Which orbitals give the best lower bound from a few operators: 3 electrons in 4 orbitals of the radical cation of methyl vinyl ketone with its C1–C2 bond stretched to 2.10 Å

C₄H₆O⁺, the radical cation of methyl vinyl ketone (SMILES C=CC(C)=O, with its heavy atoms numbered from the left), with its C1–C2 bond stretched from 1.31 to 2.10 Å. We keep 3 electrons in 4 localized ROHF/6-31G orbitals of the doublet, and freeze the other 34. Filled in the mean field: 1 = σ(C1–C2). Half filled: 2 = p(C2). Empty: 3 = p(C1), 4 = σ*(C1–C2).

Let a_p and b_p remove an up and a down electron from orbital p, and E_pq = a_p†a_q + b_p†b_q. Then H = Σ h_pq E_pq + ½ Σ (pq|rs) (E_pq E_rs − δ_qr E_ps) is defined by these rounded integrals, with h_pq = h_qp and (pq|rs) = (qp|rs) = (rs|pq). Any others are set to zero. That can drop small repulsion integrals, apart from their mean field, which we add to h. With that and the rounding, this H is only a model of the active space. Energies are in millihartree.
h11 = −1717, h22 = −1337, h33 = −1310, h44 = −1315, h12 = 6, h13 = 2, h14 = 37, h23 = −28, h24 = −8, h34 = 4
(11|11) = 554, (11|22) = 361, (11|33) = 461, (11|44) = 492, (22|22) = 531, (22|33) = 259, (22|44) = 466, (33|33) = 586, (33|44) = 380, (44|44) = 564
(12|12) = 20, (13|13) = 42, (14|14) = 138, (23|23) = 28, (24|24) = 26, (34|34) = 19
(11|12) = 6, (11|13) = −2, (11|14) = 59, (11|23) = 20, (11|24) = 9, (11|34) = −2, (22|12) = −11, (22|13) = 3, (22|14) = −104, (22|23) = −65, (22|24) = −6, (33|12) = 10, (33|13) = −5, (33|14) = 122, (33|23) = 61, (33|24) = 10, (44|14) = −52, (44|23) = −25, (44|24) = −2
(12|13) = 12, (12|14) = 10, (12|23) = 5, (12|24) = −16, (12|34) = 11, (13|14) = −3, (13|24) = 4, (13|34) = 26, (14|23) = 48, (14|24) = 8, (23|24) = 4, (24|34) = −4

E₀ is the lowest energy of this finite-basis H for 3 electrons with total spin 1/2. ⟨H⟩ is linear in the moments γ_pq = ⟨E_pq⟩ and Γ(pq|rs) = ⟨E_pq E_rs⟩ − δ_qr γ_ps, the spin-free one- and two-electron reduced density matrices (RDMs). As H is real, we can take the state to be real, with γ_pq = γ_qp and Γ(pq|rs) = Γ(rs|pq) = Γ(qp|sr). Minimizing ⟨H⟩ over all values of the moments that meet a chosen set of necessary conditions is a semidefinite program, and gives a lower bound (the variational 2-RDM method, or bootstrap).

Our operators are the excitations E_pq, the triplet excitations M_pq = √6 b_p†a_q, the singlet pairs S_pq = b_q a_p + b_p a_q, the triplet pairs T_pq = √6 a_q a_p, the hole pairs S† and T†, and c_p = √2 a_p and c†. The square roots only clear fractions. Averaging a state over all directions of its spin leaves γ and Γ unchanged, so we always do so, for trial states too. Then γ and Γ determine the averages of our operators' products. Normal ordering gives
⟨E_pq†E_rs⟩ = δ_pr γ_qs + Γ(qp|rs)
⟨M_pq†M_rs⟩ = 3δ_pr γ_qs − Γ(qp|rs) − 2Γ(qs|rp)
⟨S_pq†S_rs⟩ = Γ(pr|qs) + Γ(ps|qr)
For holes, add 2δ_pq w_rs + 2δ_rs w_pq − δ_ps w_rq − δ_rq w_ps to each Γ(pq|rs), where w = δ − γ.

The N-representability conditions that we impose are:
- Sum rules, two for the number of electrons and one for the total spin: Σ γ_pp = 3, Σ_r Γ(pq|rr) = 2γ_pq and Σ Γ(pq|qp) = 0.
- Box bounds: 0 ≤ γ_pp ≤ 2, 0 ≤ Γ(pp|qq) ≤ 4, and any other γ is within ±1 and Γ within ±2.
- ⟨A†A⟩ ≥ 0 for each single operator A above.
- The square O†O has ⟨O†O⟩ ≥ 0 for every real combination O of the operators in a chosen basis, so that their moment matrix ⟨A†B⟩ is positive semidefinite. It has a block for each type of operator, and the constant 1 counts as type E. Complete blocks give the P (S, T), Q (S†, T†) and G (E, M) conditions.

This H is small enough to diagonalize, so we do that first. To make a trial state, we take the main kets of the exact lowest state, and optimize and round their amplitudes. This trial state, which we don't normalize, gives an upper bound. In its kets, pq creates the singlet pair a_p†b_q† + a_q†b_p†, pp creates a_p†b_p†, and a lone p creates a_p†.
ψ = 100|11 2⟩ + 29|11 3⟩ − 18|14 3⟩ − 13|44 2⟩ − 7|14 2⟩ − 5|33 2⟩ − 4|13 4⟩ − 3|12 3⟩ − 3|24 1⟩
Its energy is U ≈ −3550.816, and its correlation energy, counted from its first ket, is 36. The orbitals hold 1.91, 0.88, 0.12 and 0.08 electrons, each rounded separately. By the gap we mean U minus the lower bound, and by a gain or loss a rise or fall of the lower bound. We also solve with complete blocks beforehand, and use that bound and E₀ to judge our progress and decide when to stop.

We start with these operators in the basis:
Complete blocks: T†
The bound is then −7519.

A complete block is the same condition in any orbitals, but a few operators are not, and nor are the box bounds. We add up to 22 operators in these orbitals, and then start again in atom-centred orbitals that span the same space. To set that budget, we made a first run in each set of orbitals, not shown here. Each could go past 10 operators while its gap was still large, but had to stop once it had 22 or more. They added 23 and 22 respectively, and both were cut off with their gaps still large. We took the smallest number, but at least 10. At each step we look for single operators or small groups that would rule out the current minimizer, and shortlist them, mainly by cheap estimates that use ψ. We try each candidate by solving again, and keep the one that raises the bound most per operator. Those that we show or work through are picked afterwards: the winner, and a sample that favours large gains and violations. Choices are made before rounding, and ties or very near ties are broken arbitrarily. Gains, losses and computed bounds follow from the rounded gaps, so a very small gain or loss shows as zero. Moments, matrix entries, weights and other diagnostics are each rounded from unrounded values, so they can disagree in the last digits, or show as zero when small. Numbers are computed in floating point unless they are called proved. Proved bounds are rounded outwards, and the windows between them come from the printed numbers, as do percentages. By the minimizer we mean the optimal moments, taken near their analytic centre if they aren't unique.

In tables, O combines the new operators, and perhaps some already in the basis, so that its square has a negative average at the minimizer.

Steps 1 to 7, showing only what we keep:
step | gap | add | O | ⟨O†O⟩ | in ψ | gain
1 | 3968 | E14, E23, E33 | E14 + E23 + E33 | −12 | 0.2 | 998
2 | 2970 | E22 | E14 − 0.9 E22 | −2.6 | 1.0 | 609
3 | 2361 | E41 | E23 + 0.7 E41 | −1.7 | 0.70 | 455
4 | 1906 | E11 | E23 + 0.8 E11 + 0.7 E41 | −3.3 | 3.7 | 300
5 | 1606 | 1 | E14 + 0.8 E11 + 0.5 E41 − 1.1 | −2.1 | 0.51 | 331
6 | 1275 | E12 | E12 + E14 | −4.0 | 0.19 | 225
7 | 1050 | E24 | E24 − 0.8 E12 + 0.6 E33 | −5.4 | 0.15 | 186

The dual solution is a certificate: it writes ⟨H⟩ as the bound plus nonnegative terms, such as weighted squares. A term's slack is its value in ψ, so the slacks add up to the gap and show where the bound, or ψ, falls short. In a tight certificate, an operator's square can therefore have a large weight only if the operator nearly annihilates ψ. A certificate's split into squares isn't unique, so squares that we quote in different places can come from different splits.

Step 8. The gap is 864. We try 22 candidates, and show 12.
Terms with most slack, taking at most one from each block: 52(2 + Γ(13|43)) has 104; the square of E11 − 0.93 E33 + 0.67 E22 − 0.69 + … with weight 22 has 90; 42(2 + Γ(13|13)) has 80.
(a) The minimizer has Γ(23|24) = −2 (0.00 in ψ; coefficient 8 in ⟨H⟩, counting every term with this moment), Γ(12|23) = −2 (−0.05 in ψ; coefficient 10 in ⟨H⟩), γ22 = 0.22 (0.88 in ψ), γ44 = 0.13, Γ(12|21) = −0.03, Γ(12|42) = 0.18, Γ(23|32) = 0.19 and Γ(24|42) = 0.05. For O = E32 + 0.7 E12 + 0.7 E24,
⟨O†O⟩ = [γ22 + Γ(23|32)] + 0.49[γ22 + Γ(12|21)] + 0.49[γ44 + Γ(24|42)] + 1.4Γ(12|23) + 1.4Γ(23|24) + 0.98Γ(12|42) = 0.41 + 0.09 + 0.09 − 2.80 − 2.80 + 0.18 = −4.83, against 0.85 in ψ.
Adding E32 would constrain Γ(23|23), Γ(12|23) and Γ(23|24), whose box-bound terms have slack 56 + 17 + 16 = 89. It gains 170.
(b) The minimizer has Γ(13|43) = −2 (0.00 in ψ; coefficient 52 in ⟨H⟩), Γ(11|44) = 0.13, Γ(14|41) = 0.13 and Γ(33|33) = 0. For O = S14 + S33,
⟨O†O⟩ = [Γ(11|44) + Γ(14|41)] + 2Γ(33|33) + 4Γ(13|43) = 0.26 + 0.00 − 8.00 = −7.74, against 0.13 in ψ.
Adding S14 and S33 would constrain Γ(13|43), whose box-bound term has slack 104. They gain 100.
Gains from other candidates: E13 → 117; E21 → 92; E34 → 82; E42 → 109; E43 → 38; M13, M14 and M34 → 120; M13 and M34 → 97; M24 and M42 → 49; S22 and S33 → 56; S14† and S33† → 96.
We keep E32, which moves an electron from p(C2) to p(C1).

Step 9. The gap is 694. We try 22 candidates, and show 10.
(a) The minimizer has Γ(12|43) = −2 (−0.01 in ψ; coefficient 22 in ⟨H⟩), γ22 = 0.79, γ44 = 0.23, Γ(12|21) = −0.62 and Γ(34|43) = −0.07. For O = E12 + E34,
⟨O†O⟩ = [γ22 + Γ(12|21)] + [γ44 + Γ(34|43)] + 2Γ(12|43) = 0.17 + 0.16 − 4.00 = −3.67, against 0.09 in ψ.
Adding E34 would constrain Γ(12|43), Γ(11|34), Γ(14|43) and Γ(22|34), whose box-bound terms have slack 44 + 8 + 1 + 1 = 54. It gains 69.
(b) The minimizer has Γ(13|41) = 2 (0.00 in ψ; coefficient −6 in ⟨H⟩), Γ(13|13) = −2 (−0.09 in ψ; coefficient 42 in ⟨H⟩), Γ(13|14) = 2 (0.00 in ψ; coefficient −6 in ⟨H⟩), γ11 = 1.57, γ33 = 0.42, γ34 = 0.17, Γ(13|31) = −0.42 and Γ(14|41) = 0.17. For O = E13 − 0.9 E14 + 0.8 E31,
⟨O†O⟩ = [γ33 + Γ(13|31)] + 0.81[γ44 + Γ(14|41)] + 0.64[γ11 + Γ(13|31)] − 1.8[γ34 + Γ(13|41)] + 1.6Γ(13|13) − 1.44Γ(13|14) = 0.00 + 0.32 + 0.74 − 3.91 − 3.20 − 2.88 = −8.93, against 1.1 in ψ.
Adding E13 and E31 would constrain Γ(13|13), Γ(12|13), Γ(13|22), Γ(13|42) and 4 more, whose box-bound terms have slack 80 + 48 + 18 + 15 + 50 = 211. They gain 250, and separately they gain 122 and 104.
(c) The minimizer has Γ(13|42) = −2 (0.00 in ψ; coefficient 8 in ⟨H⟩), Γ(14|42) = 0.40 and Γ(24|42) = 0.23. For O = E13 − 0.7 E14 + 0.7 E24,
⟨O†O⟩ = [γ33 + Γ(13|31)] + 0.49[γ44 + Γ(14|41)] + 0.49[γ44 + Γ(24|42)] − 1.4[γ34 + Γ(13|41)] + 1.4Γ(13|42) − 0.98Γ(14|42) = 0.00 + 0.20 + 0.23 − 3.04 − 2.80 − 0.39 = −5.80, against 0.10 in ψ.
Adding E13 would constrain Γ(13|22), Γ(13|42), Γ(13|41), Γ(13|33) and Γ(13|14), whose box-bound terms have slack 18 + 15 + 13 + 12 + 12 = 70. It gains 122.
Gains from other candidates: E31 → 104; E42 → 88; M13, M33 and M34 → 107; M13 and M34 → 95; S11 and S33 → 76; S22 and S44 → 52; S11† and S23† → 47.
We keep E13 and E31. The new certificate has E31 in the square of E13 + 0.57 E12 + 0.44 E31 + 0.27 + …, with weight 48, and its cross terms with E31 supply all of the coefficient 42 of Γ(13|13) in ⟨H⟩.

Step 10. The gap is 444. We try 22 candidates.
Terms with most slack: 52(2 + Γ(13|43)) has 104; the square of T13† + 0.5 T34† + 0.26 T12† + 0.06 T24† + … with weight 48 has 59; 26(2 + Γ(24|24)) has 52.
The off-diagonal moments that lower the minimizer's energy most, relative to ψ, are Γ(13|43) = −2 (0.00 in ψ; coefficient 52 in ⟨H⟩), Γ(13|34) = −1.74 (0.02 in ψ; coefficient 52 in ⟨H⟩) and Γ(12|24) = 1.99 (0.08 in ψ; coefficient −32 in ⟨H⟩).
As a check, we then solve for each operator not yet in block E, with these gains: E21 → 89; E34 → 167; E42 → 93; E43 → 144; E44 → 0.
The best of these is also the best of our candidates. We keep E34, which moves an electron from σ*(C1–C2) to p(C1). Since E34 takes an electron from the nearly empty σ*(C1–C2), it nearly annihilates ψ, and its square averages to only 0.077 there. The new certificate has E34 in the square of E34 + 0.7 E13 + 0.56 E31 + 0.3 E12 + …, with weight 37, and its cross terms with E34 supply all of the coefficient 52 of Γ(13|43) in ⟨H⟩.

Step 11. The gap is 277.4. We try 22 candidates, and show 13.
Slack in each block or other part of the certificate, leaving out any that rounds to zero: box bounds 181, single operators 4, E 66, T† 26.
(a) The minimizer has Γ(24|24) = −2 (0.00 in ψ; coefficient 26 in ⟨H⟩), Γ(12|24) = 2 (0.08 in ψ; coefficient −32 in ⟨H⟩), γ22 = 0.52, γ44 = 0.23, Γ(12|21) = −0.41, Γ(12|42) = 0.11 and Γ(24|42) = −0.11. For O = E42 − 0.8 E12 + 0.8 E24,
⟨O†O⟩ = [γ22 + Γ(24|42)] + 0.64[γ22 + Γ(12|21)] + 0.64[γ44 + Γ(24|42)] − 1.6Γ(12|24) + 1.6Γ(24|24) − 1.28Γ(12|42) = 0.41 + 0.07 + 0.08 − 3.20 − 3.20 − 0.14 = −5.98, against 0.78 in ψ.
Adding E42 would constrain Γ(24|24), Γ(12|24) and Γ(24|34), whose box-bound terms have slack 52 + 34 + 16 = 102. It gains 122.1.
(b) The minimizer has Γ(34|34) = −2 (0.01 in ψ; coefficient 19 in ⟨H⟩), γ33 = 0.50, Γ(33|44) = 0 and Γ(34|43) = 0. For O = M34 − 0.9 M43,
⟨O†O⟩ = [3γ44 − 2Γ(33|44) − Γ(34|43)] + 0.81[3γ33 − 2Γ(33|44) − Γ(34|43)] + 5.4Γ(34|34) = 0.69 + 1.22 − 10.80 = −8.89, against 0.45 in ψ.
Adding M34 and M43 would constrain Γ(34|34), whose box-bound term has slack 38. They gain 31.5.
Gains from other candidates: E21 → 105.1; E21, E42 and E43 → 226.7; E43 → 70.5; M24 and M42 → 46.2; M24, M42 and M43 → 61.7; S11, S22 and S44 → 97.6; S12 and S24 → 45.8; S22 and S44 → 52.0; S11† and S22† → 37.8; S11†, S22† and S44† → 73.7; S12† and S24† → 42.1.
We keep E42, which moves an electron from p(C2) to σ*(C1–C2). The new certificate has E42 in the square of E12 − 0.74 E24 − 0.47 E42 + 0.47 + …, with weight 37, and its cross terms with E42 supply all of the coefficient 26 of Γ(24|24) in ⟨H⟩.

Step 12. The gap is 155.3. We try 22 candidates, and show 9.
(a) The minimizer has Γ(34|34) = −2 (0.01 in ψ; coefficient 19 in ⟨H⟩), γ33 = 0.17, γ44 = 0.17 and Γ(34|43) = 0. For O = E34 + E43,
⟨O†O⟩ = [γ44 + Γ(34|43)] + [γ33 + Γ(34|43)] + 2Γ(34|34) = 0.17 + 0.17 − 4.00 = −3.66, against 0.22 in ψ.
Adding E43 would constrain Γ(34|34), whose box-bound term has slack 38. It gains 63.5.
(b) The minimizer has Γ(12|12) = −2 (0.00 in ψ; coefficient 20 in ⟨H⟩), γ11 = 1.81, γ22 = 0.85, Γ(11|11) = 1.62 and Γ(22|22) = 0. For O = S11† + 0.9 S22†,
⟨O†O⟩ = [4 − 4γ11 + 2Γ(11|11)] + 0.81[4 − 4γ22 + 2Γ(22|22)] + 3.6Γ(12|12) = 0.00 + 0.49 − 7.20 = −6.71, against 0.45 in ψ.
Adding S11† and S22† would constrain Γ(12|12), whose box-bound term has slack 40. They gain 39.5.
(c) The minimizer has Γ(12|21) = −0.69. For O = E12 + 0.8 E21,
⟨O†O⟩ = [γ22 + Γ(12|21)] + 0.64[γ11 + Γ(12|21)] + 1.6Γ(12|12) = 0.16 + 0.72 − 3.20 = −2.32, against 0.71 in ψ.
Adding E21 would constrain Γ(12|12), whose box-bound term has slack 40. It gains 59.5.
Gains from other candidates: M12 and M21 → 34.2; M12 and M43 → 2.9; M34 and M43 → 34.6; S11 and S44 → 8.3; S33 and S44 → 38.0; S11† and S44† → 9.9.
We keep E43, which moves an electron from p(C1) to σ*(C1–C2). To see why E43 and E42 go together, note that E43|11 3⟩ = E42|11 2⟩. These kets have amplitudes 29 and 100 in ψ, so they cancel in E43 − 0.29 E42. Its square averages to 0.047 in ψ, against 0.12 for E43 alone. The new certificate has E43 in the square of E13 + 0.74 E12 + 0.64 E34 + 0.38 E43 − 0.2 E42 + …, with weight 39, and its cross terms with E43 supply all of the coefficient 19 of Γ(34|34) in ⟨H⟩.

Step 13. The gap is 91.8. We try 22 candidates, and show 7.
Terms with most slack: 20(2 + Γ(12|12)) has 40; the square of E14 + 0.69 E33 + 0.42 E11 − 0.62 + … with weight 182 has 18.
Off the diagonal, the energy is lowered most by Γ(14|14) = −0.57 (−0.22 in ψ; coefficient 138 in ⟨H⟩), Γ(12|12) = −2 (0.00 in ψ; coefficient 20 in ⟨H⟩) and Γ(22|23) = 0.11 (0.00 in ψ; coefficient −130 in ⟨H⟩).
add | O | ⟨O†O⟩ | in ψ | gain
E21 | E12 + 0.8 E21 | −2.4 | 0.71 | 41.1
M12, M21 | M12 − 0.8 M21 | −7.5 | 2.1 | 36.7
S11, S22 | S22 + 0.7 S11 | −3.9 | 1.8 | 37.8
S11, S22, S44 | S22 + 0.7 S11 + 0.4 S44 | −5.0 | 1.6 | 50.9
S11, S44 | S44 + 0.3 S11 | −0.38 | 0.13 | 9.9
S22, S44 | S22 + S44 | −1.0 | 0.06 | 2.6
S11†, S22† | S11† + 0.9 S22† | −6.4 | 0.45 | 39.2
We keep E21, which moves an electron from σ(C1–C2) to p(C2). The new certificate has E21 in the square of E12 + 0.69 E13 + 0.59 E14 + 0.22 E21 + …, with weight 44, and its cross terms with E21 supply all of the coefficient 20 of Γ(12|12) in ⟨H⟩.

Steps 14 to 17, showing only what we keep:
step | gap | add | O | ⟨O†O⟩ | in ψ | gain
14 | 50.7 | M14, M41 | M14 − 0.3 M41 | −0.57 | 0.20 | 12.8
15 | 37.9 | S22, S23 | S22 − 0.9 S23 | −0.43 | 0.002 | 6.1
16 | 31.8 | M23 | M14 + 0.4 M23 − 0.2 M41 | −0.12 | 0.084 | 2.7
17 | 29.11 | S44 | S22 + 0.9 S44 | −0.82 | 0.047 | 2.89

With 22 operators added, the bound is −3577.04 and the gap is 26.22.

The sum-of-squares certificate for the conditions that we chose, rounded to rational numbers and verified in exact arithmetic, proves E₀ ≥ −3577.04. These are some of its main squares:
weight | operator | slack
239 | E14 + 0.61 E33 + 0.39 E11 − 0.58 + … | 5.4
54 | E12 + 0.49 E43 − 0.3 E42 + 0.26 + … | 2.5
43 | M14 + 0.25 M23 − 0.17 M41 | 1.7
Since E12 puts an electron into the nearly full σ(C1–C2), it nearly annihilates ψ, and its square averages to only 0.028 there.
Note that M14|44 2⟩ = −M41|11 2⟩. These kets have amplitudes −13 and 100 in ψ, so they cancel in M14 − 0.13 M41. Its square averages to 0.014 in ψ, against 0.093 for M14 alone.

With the trial state, we have proved −3577.04 ≤ E₀ ≤ −3550.81, a window of 26.23, or 73% of ψ's correlation energy. Our earlier diagonalization gave E₀ ≈ −3551.50, so the lower bound is off by 25.54 and the upper by 0.69.

Now take atom-centred orbitals. In terms of the first set of orbitals χ, they are:
1 = sp(C1→C2) ≈ 0.82χ1 + 0.57χ4
2 = sp(C2→C1) ≈ 0.57χ1 − 0.82χ4
3 = p(C2) ≈ 0.98χ2 − 0.20χ3 − 0.06χ4
4 = p(C1) ≈ 0.20χ2 + 0.98χ3
The integrals are rounded afresh, so E₀ may change a little:
h11 = −1553, h22 = −1480, h33 = −1325, h44 = −1322, h12 = −201, h13 = 3, h14 = 2, h23 = 13, h24 = 3, h34 = −32
(11|11) = 694, (11|22) = 363, (11|33) = 286, (11|44) = 560, (22|22) = 682, (22|33) = 543, (22|44) = 280, (33|33) = 563, (33|44) = 232, (44|44) = 609
(12|12) = 10, (13|13) = 2, (14|14) = 62, (23|23) = 40, (24|24) = 2
(11|12) = 3, (11|34) = −4, (22|12) = −10, (22|23) = 3, (22|34) = −3, (33|12) = −13, (33|13) = −2, (33|34) = −6, (44|12) = −5, (44|34) = −9
(12|34) = 2, (13|14) = 3, (14|23) = 8, (14|24) = 3, (23|24) = 2

As before, we first diagonalize H, solve with complete blocks, and make a trial state:
ψ = 50|11 3⟩ + 45|12 3⟩ + 30|12 4⟩ + 26|22 4⟩ + 20|22 3⟩ + 15|11 4⟩ − 5|44 3⟩ + 3|14 2⟩ + 3|23 1⟩ − |23 4⟩ + |34 1⟩
Its energy is U ≈ −3551.826. The orbitals hold 1.18, 0.82, 0.73 and 0.28 electrons, each rounded separately.

With the same starting basis, the bound is −4472.

Step 1. The gap is 920. We try 22 candidates, and show 12.
(a) The minimizer has Γ(14|14) = −2 (−0.05 in ψ; coefficient 62 in ⟨H⟩), Γ(11|11) = 0 and Γ(44|44) = 0. For O = S11 + S44,
⟨O†O⟩ = 2Γ(11|11) + 2Γ(44|44) + 4Γ(14|14) = 0.00 + 0.00 − 8.00 = −8.00, against 1.0 in ψ.
Adding S11 and S44 would constrain Γ(14|14), whose box-bound term has slack 121. They gain 124.
(b) The minimizer has Γ(11|12) = −2 (0.56 in ψ; coefficient 6 in ⟨H⟩), γ11 = 1, γ12 = 1, γ22 = 0.95, Γ(11|22) = 1.05 and Γ(12|21) = 0.28. For O = M12 − 0.9 M11,
⟨O†O⟩ = [3γ22 − 2Γ(11|22) − Γ(12|21)] + 0.81[3γ11 − 3Γ(11|11)] − 1.8[3γ12 − 3Γ(11|12)] = 0.47 + 2.43 − 16.20 = −13.30, against 0.3 in ψ.
Adding M11 and M12 would constrain Γ(11|12) and γ12, whose box-bound terms have slack 56 + 38 = 94. They gain 58.
Gains from other candidates: E14 and E41 → 80; E23 and E32 → 50; M11 and M21 → 24; M14 and M41 → 80; M31 and M33 → 10; S22 and S33 → 80; S11† and S12† → 71; S11†, S12† and S34† → 93; S11†, S12† and S44† → 185; S11† and S44† → 105.
We keep S11 and S44. The new certificate has S11 in the square of S11 + 0.62 S44, with weight 25, and its cross terms with S11 supply all of the coefficient 62 of Γ(14|14) in ⟨H⟩.

Step 2. The gap is 796. We try 23 candidates, and show 7.
Terms with most slack: 40(2 + Γ(23|23)) has 80; 22(2 + Γ(11|12)) has 56; the square of T23 with weight 66 has 52.
Off the diagonal, the energy is lowered most by Γ(23|23) = −2 (0.00 in ψ; coefficient 40 in ⟨H⟩), γ34 = 1 (0.40 in ψ; coefficient −64 in ⟨H⟩), γ12 = 1 (0.91 in ψ; coefficient −402 in ⟨H⟩) and Γ(34|44) = 2 (0.00 in ψ; coefficient −18 in ⟨H⟩).
add | O | ⟨O†O⟩ | in ψ | gain
E23, E32 | E23 + 0.9 E32 | −2.3 | 0.87 | 50
M21, M34 | M21 − M34 | −10 | 2.7 | 25
S12 | S11 + 0.8 S12 | −5.5 | 3.7 | 59
S22 | S11 + S22 | −8.0 | 2.8 | 24
S22, S33 | S11 + S22 + S33 | −24 | 2.8 | 108
S34 | S11 + S34 | −7.7 | 1.2 | 26
S11†, S12† | S11† + 0.9 S12† | −10 | 0.2 | 71
We keep S12, which takes a singlet pair from sp(C1→C2) and sp(C2→C1). The new certificate has S12 in the square of S11 + 0.23 S44 + 0.1 S12, with weight 62, and its cross terms with S12 supply all of the coefficient 6 of Γ(14|24) in ⟨H⟩.

Step 3. The gap is 737. We try 23 candidates, and show 7.
Gains from some candidates: E23 and E32 → 51; E32 and E41 → 20; S13 → 0; S22 → 28; S34 → 35; S11† and S12† → 49; S22† and S33† → 61.
A larger group can help where its members can't. So when progress is slow, we may also add many of a block's operators at once, and repeatedly drop those that the certificate needs least. Of the groups along the way that are small enough for one step (never over 14) and keep over 15% of the gain that the pruning starts with, we take the one that gains most per operator. Blocks that are hardly violated or lack fewer than four operators are left out. A dash means that the operators added gain too little to be worth pruning, or that pruning left no such group.
block | lowest eigenvalue if complete | missing operators | gain from all | group left by pruning | its gain | per operator
E | −13 | 17 | 689 | 1, E11, E12, E21, E43, E44 | 356 | 59
M | −21 | 16 | 523 | M11, M12 | 110 | 55
S | −10 | 7 | 250 | S13, S14, S22, S23, S24, S33, S34 | 250 | 36
S† | −15 | 10 | 337 | S11†, S12†, S13†, S14†, S22†, S23†, S24†, S33†, S34† | 318 | 35
T | −6.6 | 6 | 176 | T13, T14, T23 | 109 | 36
c | −0.50 | 4 | 45 | – | – | –
c† | −1.8 | 4 | 21 | – | – | –
We keep the constant, E11, E12, E21, E43 and E44.

Steps 4 to 13, showing only what we keep:
step | gap | add | O | ⟨O†O⟩ | in ψ | gain
4 | 381 | S34 | S34 + 0.9 S11 | −6.0 | 1.0 | 43
5 | 338 | E22 | E11 − E22 − 0.9 E12 | −2.5 | 0.75 | 53
6 | 284.9 | E23, E32 | E23 + 0.9 E22 + 0.8 E32 | −10 | 1.6 | 106.7
7 | 178.2 | E14 | E14 + E23 | −3.4 | 0.10 | 38.1
8 | 140.1 | E24 | E24 + 0.7 E14 + 0.7 E32 | −5.3 | 0.32 | 30.5
9 | 109.6 | E34 | E14 + 0.9 E34 − 0.6 | −1.4 | 0.29 | 18.1
10 | 91.5 | E13 | E13 + 0.7 E23 + 0.5 E11 | −2.3 | 0.46 | 13.0
11 | 78.5 | E31 | E13 + 0.9 E31 | −2.9 | 0.90 | 15.7
12 | 62.8 | E42 | E24 + 0.9 E42 | −3.2 | 0.66 | 9.9
13 | 52.9 | M11, M12, M21 | M12 − 0.9 M11 − 0.9 M21 | −2.5 | 0.58 | 28.0

With 22 operators added, the bound is −3576.68 and the gap is 24.85.

The sum-of-squares certificate for the conditions that we chose, rounded to rational numbers and verified in exact arithmetic, proves E₀ ≥ −3576.68. These are some of its main squares:
weight | operator | slack
389 | E11 + 0.64 E44 + 0.32 E21 − 1.44 + … | 4.3
36 | E22 + 0.47 E12 − 0.39 E21 − 1.02 + … | 0.6
33 | M11 − 0.75 M12 + 0.64 M21 | 0.8
The operator E22 − 0.8 E21 takes an electron from the antibonding combination of sp(C2→C1) and sp(C1→C2), φ2 − 0.8φ1 (where φ_p is orbital p), which holds only 0.07 electrons. So its square averages to only 0.16 in ψ, against 1.1 for E22 alone.

With the trial state, we have proved −3576.68 ≤ E₀ ≤ −3551.82, a window of 24.86. Our earlier diagonalization gave E₀ ≈ −3552.61, so the lower bound is off by 24.07 and the upper by 0.79.

Each set of orbitals has its own trial state, and complete blocks would leave them gaps of 6.48 and 6.57. So to compare them, we give how far each gap is above that:
operators added, at most | localized orbitals | atom-centred orbitals
0 | 3962 | 913
4 | 2355 | 730
9 | 858 | 374
13 | 270.9 | 171.6
18 | 31.4 | 56.2
22 | 19.74 | 18.28